Rotational levels of ⁸⁰Se¹H⁺ up to J = 32

For the ³Σ⁻ state of ⁸⁰Se¹H⁺, with electron spin ignored, let ρ = r/(1.49 Å) > 0 be the scaled bond length and z = 1 − 1/ρ. At rotational quantum number J, in cm⁻¹,

H_J = 7.629(−d²/dρ² + J(J + 1)/ρ²) + V, V = 179700z² − 81000z³ − 180000z⁴ − 171000z⁵ + 850000z⁶.

The constant B = 7.629 belongs to the reduced mass 0.99527 u. V was fitted to CCSD(T)/def2-TZVPP energies from 1.20 to 2.10 Å (rms error 10 cm⁻¹ about its unrounded minimum) and made to keep a single well outside that range; the rounded numbers define H_J.

Bound the lowest eigenvalue E(J) for J ≤ 32, and the rotational constant B₀ = 7.629⟨1/ρ²⟩ of the J = 0 state. All claims are about this model, not about experiment.

Bounds, including the coefficients of linear ones, the range of B₀'s percentage change and any figure marked "at least", are rounded outwards (lower ones down, upper ones up). Gaps and percentages come from the printed numbers.

By Sturm's theorem V ≥ 125550z² for all z < 1. The right side is Kratzer's potential, 125550/ρ² − 251100/ρ + 125550. Its 1/ρ² term joins the centrifugal one, leaving a Coulomb problem at any J. With g = 125550/7.629 = 16456.9406 and n = ½ + √(g + (J + ½)²),

E(J) ≥ 125550·(1 − g/n²).

At J = 0, n = 128.785582 and E ≥ 974; at J = 32, n = 132.837412 and E ≥ 8458. The curve 123000(z + 0.005)² − 11, also under V and with its own g = 16122.6897, gives a lower bound β on the next level when n is raised by 1.

Trial functions ρ^p exp(−bρ) have rational moments. For J = 0 take p = 152.34 and b = 151, so that (304.68 − k)⟨zᵏ⁺¹⟩ = (2.68 − 2k)⟨zᵏ⟩ + k⟨zᵏ⁻¹⟩ and ⟨z⟩ = 0.00880, ⟨z²⟩ = 0.00331264, ⟨z³⟩ = 4.367×10⁻⁵, ⟨z⁴⟩ = 3.246×10⁻⁵, ⟨z⁵⟩ = 6.67×10⁻⁹ and ⟨z⁶⟩ = 5.41×10⁻⁷. The kinetic energy is 7.629·151²/303.68 = 572.803 and ⟨V⟩ = 595.281 − 3.538 − 5.843 − 0.001 + 0.460. The sum ε, rounded up below, is an upper bound, and with the variance σ² Temple's lower bound is ε − σ²/(β − ε).

J | Kratzer's bound | p | b | ε | σ² | β | Temple's bound
0 | 974 | 152.34 | 151 | 1159.17 | 1580 | 2874 | 1158.24
8 | 1515 | 152.8 | 151 | 1698.91 | 1530 | 3408 | 1698.00
16 | 2992 | 152.1 | 149 | 3180.64 | 1670 | 4864 | 3179.64
24 | 5340 | 151.2 | 146 | 5555.54 | 1880 | 7179 | 5554.37
32 | 8458 | 150.06 | 142 | 8745.49 | 2130 | 10251 | 8744.07

At J = 32 the gap between the bounds, relative to the rotational energy 7586, is 3.8% with Kratzer's curve (200 ms) and 0.019% with Temple's (60 ms, given β). Mixing in the powers ρ^(p−2) to ρ^(p+2) gives [8745.14542, 8745.14597], or 7.3×10⁻⁶% (4 ms, given β, p and b), and with ρ^(p−4) to ρ^(p+4) the gap is 1.3×10⁻⁷% (5 ms). Those nine functions give 1158.93587 ≤ E(0) ≤ 1158.93588, 1698.66985 ≤ E(8) ≤ 1698.66986, 3180.38794 ≤ E(16) ≤ 3180.38795, 5555.24532 ≤ E(24) ≤ 5555.24533 and 8745.14588 ≤ E(32) ≤ 8745.14589.

H_J is linear in λ = J(J + 1), so E is a minimum of linear functions and concave in λ. It lies above the chord from λ = 0 to 1056, and below the line given by the J = 0 trial function, whose ⟨1/ρ²⟩ is 302²/(304.68·303.68). For all 33 values of J at once,

1158.93 + 7.18391λ ≤ E(J) ≤ 1159.17 + 7.52007λ.

At J = 16 (λ = 272) this reads 3112.95352 ≤ E ≤ 3204.62904. The chord loses 67 there, against 190 for Kratzer's curve.

B₀ is the slope at λ = 0, so it lies between the slopes of the chords on either side. The operator is just as well defined for the unphysical λ = ±¼. Thirteen functions give E ≥ 1157.055937 at λ = −¼, E ≤ 1158.935873 at 0 and E ≥ 1160.815767 at ¼, so 7.51957 ≤ B₀ ≤ 7.51975. Zero-point motion thus changes the rotational constant of ⁸⁰Se¹H⁺ by −1.435% to −1.432%. Dunham's first-order estimate, with ω = 2√(7.629·179700) and a₁ = −81000/179700 − 2, is B + 3B²(1 + a₁)/ω = 7.52083, too high by at least 0.0010.

Concavity also makes the rigid rotor E(0) + B₀λ an upper bound. Its certified excess, beside the usual centrifugal estimate (7.629²/179700)λ², is:

J | excess | estimate
8 | [1.675, 1.689] | 1.6790
16 | [23.870, 23.920] | 23.9621
24 | [115.43, 115.55] | 116.60
32 | [354.45, 354.65] | 361.17

At J = 32 the estimate is too high by at least 6.5.

Gaps and ratios use the printed bounds unless stated. Intermediate decimals and uncertified values are each rounded from full precision.